Barta bounds for the 2pπ level of PO²²⁺ at R = 0.15

An electron in ℝ³ has H = −½Δ − 15/r_A − 8/r_B in atomic units, with A and B fixed 0.15 apart. With ξ = (r_A+r_B)/0.15 and η = (r_B−r_A)/0.15, 2pπ is ρe^(iφ)f(ξ)g(η), in cylindrical ρ and φ, where f has no node and g has no node. We enclose its energy E without any integral.

Bounds are rounded outwards (lower ones down, upper ones up). Gaps come from the printed bounds.

The atomic ψ = ρe^(iφ)exp(−(15/2)r_A) has Hψ/ψ = −225/8 − 8/r_B, which has no floor. With both cusps, ρe^(iφ)exp(−(15/2)r_A − 4r_B) has Hψ/ψ = −289/8 − 30cos θ, where AB subtends θ at the electron, so −529/8 ≤ E ≤ −49/8.

For E = −(800/9)p², 2r_Ar_B(H−E) acts on fg as the sum of
X = −(ξ²−1)∂² − 4ξ∂ + p²(ξ²−1) − 3.45ξ and Y = −(1−η²)∂² + 4η∂ + p²(1−η²) − 1.05η.
X's lowest eigenvalue α and Y's lowest β grow with p and cancel at 2pπ, so α + β ≥ 0 at some p proves E ≥ −(800/9)p². By Barta's inequality they lie within the ranges of Xf/f and Yg/g for positive trial functions.

From below, take p = 0.82, t = (ξ−1)/(ξ+1) in [0,1), and f = (ξ+1)^(0.11) e^(−0.82ξ)h(t). Then Xf/f has the term (1.64×2.11 − 3.45)ξ ≥ 0.0104, and the rest is −0.4004 − 0.1221t − [t(1−t)²h″ + (2 − 5.06t − 0.22t²)h′]/h. Put h = exp(∫v dt) with v = 0.02. That makes the rest
−0.4404 − 0.0213t + 0.0052t² − 0.0004t³,
which runs from −0.4404 at t = 0 to −0.4569 at 1. Adding the ξ term's 0.0104, α ≥ −0.447.
Put g = exp(∫v dη) with v = 0.27 + 0.13η. Then Yg/g = 0.6724 − 1.05η − 0.6724η² − (1−η²)(0.2029 + 0.0702η + 0.0169η²) + 4η(0.27 + 0.13η)
= 0.4695 − 0.0402η + 0.0336η² + 0.0702η³ + 0.0169η⁴,
whose turning and end values are 0.4900 at η = −1, 0.4943 at −0.75, 0.4625 at 0.30 and 0.5500 at 1. So β ≥ 0.462, α + β ≥ 0.015, and E ≥ −(800/9)(0.82)² ≥ −59.77. Here and below, coefficients are shown rounded, but each step and value uses the exact ones.

From above, take p = 0.814, and f = (ξ+1)^(0.119) e^(−0.814ξ)h(t). Then Xf/f has the term (1.628×2.119 − 3.45)ξ ≤ −0.000268, and the rest is −0.4317 − 0.1332t − [t(1−t)²h″ + (2 − 5.018t − 0.238t²)h′]/h. Put h = exp(∫v dt) with v = 0.025. That makes the rest
−0.4817 − 0.0083t + 0.0072t² − 0.0006t³,
whose turning and end values are −0.4817 at t = 0, −0.4843 at 0.63 and −0.4835 at 1. Adding the ξ term's −0.000268, α ≤ −0.482.
Put g = exp(∫v dη) with v = 0.274 + 0.108η. Then Yg/g = 0.6626 − 1.05η − 0.6626η² − (1−η²)(0.1831 + 0.0592η + 0.0117η²) + 4η(0.274 + 0.108η)
= 0.4795 − 0.0132η − 0.0592η² + 0.0592η³ + 0.0117η⁴,
whose turning and end values are 0.3860 at η = −1, 0.4802 at −0.10, 0.4643 at 0.66 and 0.4780 at 1. So β ≤ 0.481, α + β ≤ −0.001, and E ≤ −(800/9)(0.814)² ≤ −58.89.

At p = 0.82, α's floor −0.447 becomes −0.52 without the coefficient 0.02. At p = 0.82, β's floor 0.462 becomes −0.53 without the coefficient 0.27 and −0.03 without the coefficient 0.13. Without (ξ+1)^(0.11), Xf/f would fall like −0.17ξ and give no bound.

Tuning p and the polynomials in the two exponents, of the listed degrees in t and η, gives these bounds on E. It starts from a fit to the finite-difference results below. The slack is how far the floors lie under α and β at the true p.
degrees | lower | upper | gap/(−E) | slack under α, β | time
0, 0 | −87.8 | −49.9 | 64% | 0.08, 2 | 3 ms
0, 1 | −66.2 | −56.9 | 16% | 0.08, 0.5 | 20 ms
1, 2 | −59.22 | −58.93 | 0.49% | 0.0002, 0.01 | 50 ms
1, 3 | −59.088 | −59.054 | 0.058% | 0.0002, 0.0003 | 50 ms
2, 4 | −59.0826 | −59.0798 | 0.0047% | <10⁻⁶, 0.0001 | 50 ms
3, 6 | −59.081277 | −59.081251 | 4.4×10⁻⁵% | <10⁻⁶, <10⁻⁶ | 70 ms

Finite differences, uncertified, give E ≈ −59.0813 and α = −β ≈ −0.4711. At degree 2, the best Yg/g touches its floor at −1.00 (weight 0.15) and 0.31 (weight 0.85), the weights being the Lagrange multipliers of the search for the highest floor. As a distribution these have ⟨η⟩ = 0.11 and ⟨η²⟩ = 0.23, against the true 0.11 and 0.21.